Ising model on the hcp lattice, with J₁, J₁′, J₄, J₄′ and J₅

The infinite hcp lattice consists of the integer points (x, y, z) with x − y ≡ 0 mod 3 for even z and x − y ≡ 1 mod 3 for odd z, with metric R² = x² + xy + y² + 2z². Each site has a spin σ = ±1, and H = Σ J σᵢσⱼ, counting each pair once, with couplings labelled by symmetry class.

class | R² | example | pairs per site
1 | 3 | (0,0,0) to (1,1,0), Δz = 0 | 3
1′ | 3 | (0,0,0) to (1,0,1), Δz = ±1 | 3
4 | 9 | (0,0,0) to (2,1,1), Δz = ±1 | 6
4′ | 9 | (0,0,0) to (3,0,0), Δz = 0 | 3
5 | 11 | (0,0,0) to (1,1,2) | 6

Bound the ground-state energy per site, E₀, for (J₁, J₁′, J₄, J₄′, J₅) = (3, −3, 1, −1, 1), (3, 3, −1, −1, 1), (6, 4, −5, 3, 2) and (20, −17, −8, −19, 18).

With spatial averages C = ⟨σᵢσⱼ⟩, the energy per site is E = 3J₁C₁ + 3J₁′C₁′ + 6J₄C₄ + 3J₄′C₄′ + 6J₅C₅. An inequality that holds in every state of a small cluster can be averaged over all the cluster's symmetry images. That makes it a linear constraint on these moments in any configuration, periodic or not. Below, a, b, c, … are the values on a cluster's sites, in order, and brackets give the classes of their pairs. Each step adds a constraint that the last optimum violates, and minimizes E again. The steps were picked from a wider search, with the final certificate known.

For (3, −3, 1, −1, 1), E = 9C₁ − 9C₁′ + 6C₄ − 3C₄′ + 6C₅. Term by term, E ≥ −33 at the moments (C₁, C₁′, C₄, C₄′, C₅) = (−1, 1, −1, 1, −1).
On the triangle a (0,0,0), b (1,0,1), c (1,1,2) [ab, bc in class 1′; ac in 5], ⟨(a−b+c)²⟩ = 3 − 4C₁′ + 2C₅ ≥ 1, as the sum is odd, so L₁ = 1 − 2C₁′ + C₅ ≥ 0. It was −2 at the last optimum; now linear programming gives E ≥ −24 at (−1, 0, −1, 1, −1).
On the triangle a (0,0,0), b (−1,2,0), c (2,1,1) [ab in 1; ac, bc in 4], (a+b+c)² ≥ 1 gives L₂ = 1 + C₁ + 2C₄ ≥ 0. It was −2; now E ≥ −18 at (−1, 0, 0, 1, −1).
On (0,0,0), (1,1,0), (−1,2,0) [all pairs in class 1], (a+b+c)² ≥ 1 gives L₃ = 1 + 3C₁ ≥ 0. It was −2; now E ≥ −14 at (−1/3, 0, −1/3, 1, −1).
On (0,0,0), (0,3,0), (1,0,1) [ac in 1′; bc in 4; ab in 4′], (b+c−a)² ≥ 1 gives L₄ = 1 − C₁′ + C₄ − C₄′ ≥ 0. It was −1/3; now E ≥ −13 at (−1/3, 0, −1/3, 2/3, −1).
On (0,0,0), (−1,2,0), (1,1,2) [ab in 1; ac, bc in 5], (a+b+c)² ≥ 1 gives L₅ = 1 + C₁ + 2C₅ ≥ 0. It was −4/3; now E ≥ −11 at (−1/3, 1/3, −1/3, 1/3, −1/3).
The certificate is E + 11 = 3L₁ + (3/2)L₂ + 2L₃ + 3L₄ + (3/2)L₅, in which no term is negative. From above, a search of periodic cells suggests σ = −1 only where y ≡ 0, 1 mod 4 (8-site cell). Per cell 16 of 24, 8 of 24, 32 of 48, 8 of 24 and 32 of 48 pairs are antiparallel, which matches the optimum, so E₀ = −11.
Relative to the ordering energy (a uniformly random configuration’s energy minus this one’s), 11, the gap went 200%, 118%, 64%, 27%, 18%, 0, and dropping one constraint reopens it to 36% (L₁), 18% (L₂), 36% (L₃), 18% (L₄) or 18% (L₅). The simpler choice of σ = −1 only where x + y ≡ 0 mod 3 (6-site cell) has moments (−1/3, 1/9, 1/9, 1, −1/3), so the certificate's nonzero terms are L₁ = 4/9 and L₂ = 8/9, and it lies 3·(4/9) + (3/2)·(8/9) = 8/3 above the lower bound.

For (3, 3, −1, −1, 1), E = 9C₁ + 9C₁′ − 6C₄ − 3C₄′ + 6C₅. With L₁ to L₅, E ≥ −23 at (−1/3, −1, 1, 1, −1/3).
On (0,0,0), (1,1,0), (1,0,1) [ab in 1; ac, bc in 1′], (a+b+c)² ≥ 1 gives L₆ = 1 + C₁ + 2C₁′ ≥ 0. It was −4/3; now E ≥ −17 at (−1/3, −1/3, 1, 1, −1/3).
On the sites of L₂, (a+b−c)² ≥ 1 gives L₇ = 1 + C₁ − 2C₄ ≥ 0. It was −4/3; now E ≥ −15 at (1, −1, 1, 1, −1).
On the sites of L₄, (a−b+c)² ≥ 1 gives L₈ = 1 + C₁′ − C₄ − C₄′ ≥ 0. It was −2; now E ≥ −11 at (−1/3, −1/3, 1/3, 1/3, −1/3).
The certificate is E + 11 = (1/2)L₃ + 3L₅ + 3L₆ + (3/2)L₇ + 3L₈. Take σ = −1 only where y + 2z ≡ 0, 1 mod 4 (8-site cell). Per cell 16 of 24, 16 of 24, 16 of 48, 8 of 24 and 32 of 48 pairs are antiparallel, which matches the optimum, so E₀ = −11.
Relative to the ordering energy, 11, the gap went 109%, 55%, 36%, 0, and dropping one constraint reopens it to 9.1% (L₃), 36% (L₅), 36% (L₆), 18% (L₇) or 36% (L₈). For general couplings the multipliers are (2J₁ − J₁′ + 2J₄ − 2J₄′ − 2J₅)/2 on L₃, 3J₅ on L₅, (3J₁′ + 3J₄′)/2 on L₆, (3J₄′ − 6J₄)/2 on L₇ and −3J₄′ on L₈. Varying J₁′ alone, the proof holds for 1 ≤ J₁′ ≤ 4.

For (6, 4, −5, 3, 2), E = 18C₁ + 12C₁′ − 30C₄ + 9C₄′ + 12C₅. With L₁ to L₈, E ≥ −45 at (1, −1, 1, −1, −1).
On the sites of L₁, (a+b+c)² ≥ 1 gives L₉ = 1 + 2C₁′ + C₅ ≥ 0. It was −2; now E ≥ −33 at (−1/3, −1/3, 1/3, −1, −1/3).
On (0,0,0), (3,0,0), (0,3,0) [all pairs in class 4′], (a+b+c)² ≥ 1 gives L₁₀ = 1 + 3C₄′ ≥ 0. It was −2; now E ≥ −27 at (−1/3, −1/3, 1/3, −1/3, −1/3).
On a (2,−1,0), b (0,0,0), c (3,0,0), d (1,1,0), e (−1,2,0), f (2,2,0), g (0,3,0), k (3,−1,1), l (1,0,1), m (−1,1,1), o (2,1,1), p (0,2,1), r (1,3,1), add these lines, whose means follow the arrows:
  2(ac + be + fg) + ab + ad + bd + cd + cf + de + df + dg + eg + kl + ko + lm + lo + lp + mp + op + or + pr → 24C₁
  ak + bm + ck + em + fr + gr → 6C₁′
  −(am + ap + bk + bo + cp + cr + eo + er + fk + fl + gl + gm) → −12C₄
  ae + af + bc + bg + cg + ef → 6C₄′
  ag + bf + ce − (km + kr + mr) → 0, in a further class 6, with R² = 12
Over 2¹³ states the least sum is −12, so L₁₁ = 2 + 4C₁ + C₁′ − 2C₄ + C₄′ ≥ 0. It was −2/3, but (−5/39, −11/39, 17/39, −1/3, −17/39) still reaches −27.
On (−1,2,0), (2,1,1), (0,0,2) [ab, bc in 4; ac in 5], (a−b+c)² ≥ 1 gives L₁₂ = 1 − 2C₄ + C₅ ≥ 0. It was −4/13; now E ≥ −123/5 at (−1/15, −7/15, 7/15, −1/3, −1/15).
On a (0,0,0), b (3,0,0), c (1,0,1), d (0,2,1), e (2,−1,2) [cd in 1; ac, ce in 1′; ad, bc in a further class 2, with R² = 6; bd, de in 4; ab in 4′; ae, be in 5], ⟨(a+b+c−d+e)²⟩ = 5 − 2C₁ + 4C₁′ − 4C₄ + 2C₄′ + 4C₅ ≥ 1, so L₁₃ = 2 − C₁ + 2C₁′ − 2C₄ + C₄′ + 2C₅ ≥ 0. It was −4/15; now E ≥ −71/3 at (−1/9, −1/3, 4/9, −1/3, −1/9).
The certificate is E + 71/3 = (3/2)L₇ + (1/6)L₁₀ + 5L₁₁ + 5L₁₂ + (7/2)L₁₃. Take σ = −1 only where 4x − y ≡ 0, 1, 3, 7, 10, 12 mod 18 (12-site cell). Per cell 20 of 36, 24 of 36, 20 of 72, 24 of 36 and 40 of 72 pairs are antiparallel, which matches the optimum, so E₀ = −71/3.
Relative to the ordering energy, 71/3, the gap went 90%, 39%, 14%, 14%, 3.9%, 0, and dropping one constraint reopens it to 2.8% (L₇), 1.4% (L₁₀), 14% (L₁₁), 4.7% (L₁₂) or 3.9% (L₁₃). As C₁ = −1/9 − (1/2)L₇ − (1/18)L₁₀ + (1/3)L₁₁ + (1/3)L₁₂ − (1/6)L₁₃, any configuration within ε of E₀ has −1/9 − (1/3)ε ≤ C₁ ≤ −1/9 + (1/15)ε.

For (20, −17, −8, −19, 18), E = 60C₁ − 51C₁′ − 48C₄ − 57C₄′ + 108C₅. With L₁ to L₁₃, E ≥ −146 at (−1/3, 1/3, 1/3, 1, −1/3).
On a (1,0,−1), b (0,0,0), c (1,1,0), d (0,3,0), e (−1,1,1), f (0,2,1) [bc, cd, ef in 1; ab, ac, be, cf, df in 1′; bf, ce in 2; ad, de in 4; bd in 4′; ae, af in 5], ⟨(a+b−c−2d+e+f)²⟩ = 9 + 4C₁ − 4C₁′ − 8C₄ − 4C₄′ + 4C₅ ≥ 1, so L₁₄ = 2 + C₁ − C₁′ − 2C₄ − C₄′ + C₅ ≥ 0. It was −2/3; now E ≥ −648/5 at (1/5, 1/5, 1/5, 1, −3/5).
On a (1,0,−1), b (2,1,−1), c (0,2,−1), d (2,−1,0), e (0,0,0), f (3,0,0), g (1,1,0), k (−1,2,0), l (2,2,0), m (0,3,0), o (1,0,1), p (2,1,1), r (0,2,1), s (1,1,2), add:
  4(ab + ac + bc) + 2(df + ek + lm + op + or + pr) → 24C₁
  −(ad + ae + bf + bl + ck + cm + do + eo + fp + kr + lp + mr) − 2(go + gp + gr + os + ps + rs) − 4(ag + bg + cg) → −36C₁′
  −3(al + am + be + bk + cd + cf + dr + ep + fr + kp + lo + mo) → −36C₄
  −2(dk + dl + ef + em + fm + kl) → −12C₄′
  5(ap + ar + bo + br + co + cp) + 2(ds + es + fs + ks + ls + ms) → 42C₅
  2(ao + bp + cr) − 6gs → 0, in a further class 3, with R² = 8
Over 2¹⁴ states the least sum is −42, so L₁₅ = 7 + 4C₁ − 6C₁′ − 6C₄ − 2C₄′ + 7C₅ ≥ 0. It was −4/5; now E ≥ −124 at (−1/3, 1/9, 1/9, 1, −1/3).
The certificate is E + 124 = (5/8)L₃ + (3/2)L₄ + (201/8)L₅ + (33/4)L₁₅ + 39(1 − C₄′). Take σ = −1 only where x + y ≡ 0 mod 3 (6-site cell). Per cell 12 of 18, 8 of 18, 16 of 36, 0 of 18 and 24 of 36 pairs are antiparallel, which matches the optimum, so E₀ = −124.
Relative to the ordering energy, 124, the gap went 18%, 4.5%, 0, and dropping one constraint reopens it to 0.54% (L₄), 17% (L₅) or 4.5% (L₁₅). Dropping just L₃ costs nothing. For general couplings the multipliers are (24J₁ + J₁′ + 2J₄ − 24J₅)/24 on L₃, (6J₄ − 3J₁′)/2 on L₄, (7J₁′ + 14J₄ + 24J₅)/8 on L₅, (−J₁′ − 2J₄)/4 on L₁₅ and 2J₁′ − 2J₄ − 3J₄′ on (1 − C₄′). Varying J₅ alone, the proof holds for 77/8 ≤ J₅ ≤ 149/8.

The searches whose results were kept took 0.5 s, with candidate clusters and inequalities already listed.